Critical couplings of the logarithmic well, from Birman–Schwinger traces

In the continuum in three dimensions, H = −∇² − g v(r) (ħ = 1, mass ½), with v(r) = −ln r for r < 1 and v = 0 beyond. Bound states with ℓ = 3 appear at couplings g₁ < g₂ < …. Bound the first two from the sums Tₙ = Σⱼ gⱼ⁻ⁿ, then repeat for ℓ = 4 and for ℓ = 5.

Bounds are rounded outwards (lower ones down, upper ones up). Percentages come from the printed numbers.

At zero energy the radial function is r³f, with f″ + 8f′/r = −g v f and f(0) = 1. It joins 1/r⁴ at r = 1 when the Jost function D(g) = f(1) + f′(1)/7 vanishes. In f = Σ(−g)ⁿfₙ, with f₀ = 1, the step from v fₙ to fₙ₊₁ turns r^p into r^(p+2)/((p + 2)(p + 9)). Logarithms follow by differentiating in p. With D = Σ(−g)ⁿdₙ, so that dₙ₊₁ = ∫₀¹ r v fₙ dr/7:

v f₀ = −ln(r)
f₁ = 11r²/324 − r² ln(r)/18
d₁ = 1/28 ≈ 0.03571429
v f₁ = −11r² ln(r)/324 + r² ln²(r)/18
f₂ = 287r⁴/574992 − 16r⁴ ln(r)/9801 + r⁴ ln²(r)/792
d₂ = 11/36288 + 1/4032 = 5/9072 ≈ 0.0005511464
d₃ = 811/163010232, d₄ ≈ 2.993589×10⁻⁸, d₅ ≈ 1.294722×10⁻¹⁰, d₆ ≈ 4.231572×10⁻¹³

Decimals are shown rounded, and later steps use unrounded values. D is the determinant Π(1 − g/gⱼ) of a positive kernel, so T₁ = d₁, T₂ = d₁T₁ − 2d₂, and so on by Newton's identities:

T₂ = 1/784 − 5/4536 = 11/63504 ≈ 0.0001732174
T₃ = 11/1778112 − 5/254016 + 811/54336744 = 1901/1331250228 ≈ 1.427981×10⁻⁶
T₄ ≈ 5.099932×10⁻⁸ − 9.546816×10⁻⁸ + 1.7768385×10⁻⁷ − 1.1974357×10⁻⁷ ≈ 1.347144×10⁻⁸
T₅ ≈ 1.341007×10⁻¹⁰, T₆ ≈ 1.368639×10⁻¹²

Positivity means Tₙ^(−1/n) < g₁ < Tₙ₋₁/Tₙ. By Bonferroni's inequalities, the first zero of D cut off at order n is a lower bound for odd n and an upper one for even n. A validated node count gives 95.399 < g₁ < 95.400, and brackets give each printed bound's relative error, from the middle of that interval.

n | Tₙ^(−1/n) | Tₙ₋₁/Tₙ | zero at order n
1 | 28.0 (71%) | none | 28.0 (71%)
2 | 75.9 (20%) | 207 (117%) | none
3 | 88.8 (6.9%) | 121.4 (27%) | 48.3 (49%)
4 | 92.8 (2.7%) | 106.1 (11%) | none
5 | 94.3 (1.2%) | 100.5 (5.3%) | 69.2 (27%)
6 | 94.90 (0.52%) | 98.0 (2.7%) | none

Four traces also define a 2×2 Ritz problem, (T₁ − gT₂)(T₃ − gT₄) = (T₂ − gT₃)², or g² − 794.1731g + 71324.72 = 0. Its roots G₁ ≈ 103.2277 and G₂ ≈ 690.95 give g₁ ≤ 103.3, 1.4 times closer than T₃/T₄, and g₂ ≤ 691. Taking G₂⁻⁴ ≈ 4.39×10⁻¹² out of T₄ raises that trace's bound from 92.8210 to g₁ ≥ 92.8286, which removes 0.29% of its error. Taking G₁⁻³ ≈ 9.0910×10⁻⁷ out of T₃ gives g₂ ≥ 124, which is 28% below the node count's g₂ ≈ 171.50.

For ℓ = 4, the divisor is (p + 2)(p + 11) and D = f(1) + f′(1)/9:
v f₀ = −ln(r)
f₁ = 13r²/484 − r² ln(r)/22
d₁ = 1/36 ≈ 0.02777778
v f₁ = −13r² ln(r)/484 + r² ln²(r)/22
f₂ = 685r⁴/2126696 − 89r⁴ ln(r)/81796 + r⁴ ln²(r)/1144
d₂ = 13/69696 + 1/6336 = 1/2904 ≈ 0.0003443526
d₃ = 10597/4134297024, d₄ ≈ 1.299225×10⁻⁸
T₂ = 1/1296 − 1/1452 = 13/156816 ≈ 0.00008289970
T₃ = 13/5645376 − 1/104544 + 10597/1378099008 = 331/775180692 ≈ 4.269972×10⁻⁷
T₄ ≈ 1.18610339×10⁻⁸ − 2.85467301×10⁻⁸ + 7.11997975×10⁻⁸ − 5.19689882×10⁻⁸ ≈ 2.545113×10⁻⁹
Then g² − 1231.562g + 174048.8 = 0, so 140.8 ≤ g₁ ≤ 163 and, from T₄, 172 ≤ g₂ ≤ 1069.

For ℓ = 5, the divisor is (p + 2)(p + 13) and D = f(1) + f′(1)/11:
v f₀ = −ln(r)
f₁ = 15r²/676 − r² ln(r)/26
d₁ = 1/44 ≈ 0.02272727
v f₁ = −15r² ln(r)/676 + r² ln²(r)/26
f₂ = 2047r⁴/9126000 − 59r⁴ ln(r)/76050 + r⁴ ln²(r)/1560
d₂ = 15/118976 + 1/9152 = 7/29744 ≈ 0.0002353416
d₃ = 23/15444000, d₄ ≈ 6.514483×10⁻⁹
T₂ = 1/1936 − 7/14872 = 15/327184 ≈ 0.00004584576
T₃ = 15/14396096 − 7/1308736 + 23/5148000 = 163/1012225500 ≈ 1.610313×10⁻⁷
T₄ ≈ 3.6598025×10⁻⁹ − 1.07894143×10⁻⁸ + 3.38466248×10⁻⁸ − 2.60579330×10⁻⁸ ≈ 6.590800×10⁻¹⁰
Then g² − 1772.833g + 363591.6 = 0, so 197 ≤ g₁ ≤ 237 and, from T₄, 232 ≤ g₂ ≤ 1537.

In these two cases node counts give g₁ ≈ 146.89 and 209.16, and g₂ ≈ 238.71 and 316.63, so g₂/g₁ goes from 1.80 to 1.63 and 1.51. Bargmann's 1/T₁ now falls short of g₁ by 75% and 79%, and T₂^(−1/2) by 25% and 29%. These intervals don't order the second ℓ = 3 level and the first ℓ = 5 level, which the node count puts at g ≈ 171.50 and 209.16.